Temple and Lehmann bounds for a sum of inverse powers in the p wave

In the continuum in three dimensions, H = −∇² + V(r) (ħ = 1, mass ½), with V(r) = −1/√r − 0.5/r. Bound the lowest level E with ℓ = 1, using N-term polynomials in r times r² e^(−0.4r) or in r² times r² e^(−0.03r²) as reduced radial functions. Errors are relative to the binding energy.

Bounds are rounded outwards (lower ones down, upper ones up), and Temple's parameter ρ is rounded down. Errors and the gap come from the printed numbers.

Temple's bound, E ≥ ⟨H⟩ − σ²/(ρ − ⟨H⟩) with σ² = ⟨H²⟩ − ⟨H⟩², follows from (H − E)(H − ρ) ≥ 0. It needs a ρ above ⟨H⟩ and no higher than the rest of this sector's spectrum. Interval arithmetic shows V ≥ −0.1667 − 2/r. That Coulomb potential, a constant plus −b/r with b = 2, adds −b²/(2n + 4)² to that constant for n nodes. It therefore has its second level at −0.1667 − (2/6)² ≈ −0.27781, so take ρ = −0.278. For reference, node counting gives −0.374393703 < E < −0.374393702. The tables give the N-term Ritz upper bound, that state's variance and Temple bound, and Lehmann's lower bound. Brackets give errors from the middle of the node count's interval.

For u = r² e^(−0.4r), Hu/u = 1.1/r − 1/√r − 0.16. ⟨1/r⟩ = 1/5 = 0.2 and ⟨1/√r⟩ = 7√5 √π/64 ≈ 0.433489, so ⟨H⟩ ≈ −0.373489. The square is 1.21/r² − 2.2/r^(3/2) + 0.648/r + 0.32/√r + 0.0256, so ⟨H²⟩ ≈ 0.0645333 − 0.2179830 + 0.1296000 + 0.1387165 + 0.0256000 ≈ 0.1404668 and σ² ≈ 0.0009728. Temple subtracts 0.0009728/0.09549 ≈ 0.01019.
With u normalized and ru added, the matrices of 1, H and H² are S ≈ [[1, 6.25], [6.25, 46.875]], H ≈ [[−0.373489, −2.33838], [−2.33838, −16.3888]] and G ≈ [[0.140467, 0.867479], [0.867479, 5.91984]]. From the unrounded entries, Ritz's equation is λ² + 0.5973034λ + 0.08359011 ≈ 0. Lehmann's bound, the best Temple bound in the span, is the root below ρ of det(G − ρH − λ(H − ρS)), here λ² + 0.1988069λ − 0.06666663 ≈ 0.
N | Ritz | its σ² | its Temple bound | Lehmann
1 | −0.37348 (0.24%) | 0.000973 | −0.3837 (2.5%) | −0.3837 (2.5%)
2 | −0.37350 (0.24%) | 0.000883 | −0.3828 (2.2%) | −0.3761 (0.46%)
3 | −0.37428 (0.030%) | 0.000151 | −0.3759 (0.40%) | −0.37491 (0.14%)
4 | −0.3743861 (0.0020%) | 0.0000198 | −0.37460 (0.055%) | −0.374476 (0.022%)
6 | −0.37439340 (0.000081%) | 2.94×10⁻⁶ | −0.374424 (0.0081%) | −0.374410 (0.0044%)
8 | −0.374393618 (0.000023%) | 1.24×10⁻⁶ | −0.374407 (0.0036%) | −0.3744000 (0.0017%)
At N = 8 (0.1 s), the Ritz state's innermost 1% of probability carries 96% of σ², and its outermost 1% carries under 1%. The node count's ρ = −0.259 would take Lehmann's bound to −0.3743988 (0.0014%).

For u = r² e^(−0.03r²), Hu/u = −0.5/r − 1/√r + 0.3 − 0.0036r². ⟨1/r⟩ = 2√6/(15√π) ≈ 0.184264, ⟨1/√r⟩ ≈ 0.421825 and ⟨r²⟩ = 125/3 ≈ 41.6667, so ⟨H⟩ ≈ −0.363957. The square is 0.25/r² + 1/r^(3/2) + 0.7/r − 0.6/√r + 0.09 + 0.0036r + 0.0072r^(3/2) − 0.00216r² + 0.00001296r⁴, so ⟨H²⟩ ≈ 0.010000 + 0.083815 + 0.128984 − 0.253095 + 0.090000 + 0.022112 + 0.113893 − 0.090000 + 0.031500 ≈ 0.137209 and σ² ≈ 0.004744. Temple subtracts 0.004744/0.08596 ≈ 0.05519.
Adding r²u gives S ≈ [[1, 41.6667], [41.6667, 2430.56]], H ≈ [[−0.363957, −15.1395], [−15.1395, −770.802]] and G ≈ [[0.137209, 5.64639], [5.64639, 268.393]]. From the unrounded entries, Ritz's equation is λ² + 0.567064λ + 0.0739213 ≈ 0. Lehmann's is λ² + 0.480174λ + 0.0262062 ≈ 0.
N | Ritz | its σ² | its Temple bound | Lehmann
1 | −0.3639 (2.8%) | 0.00474 | −0.420 (12%) | −0.420 (12%)
2 | −0.3639 (2.8%) | 0.00477 | −0.420 (12%) | −0.418 (12%)
3 | −0.3715 (0.77%) | 0.00281 | −0.402 (7.4%) | −0.394 (5.2%)
4 | −0.3718 (0.69%) | 0.00268 | −0.401 (7.1%) | −0.394 (5.2%)
6 | −0.3733 (0.29%) | 0.00180 | −0.393 (5.0%) | −0.387 (3.4%)
8 | −0.37385 (0.15%) | 0.00131 | −0.388 (3.6%) | −0.3838 (2.5%)
At N = 8 (0.2 s), the Ritz state's innermost 1% of probability carries 68% of σ², and its outermost 1% carries 2%.

With ρ = −0.278, the tables give at best −0.3744000 ≤ E ≤ −0.374393618, a gap of 0.0017%.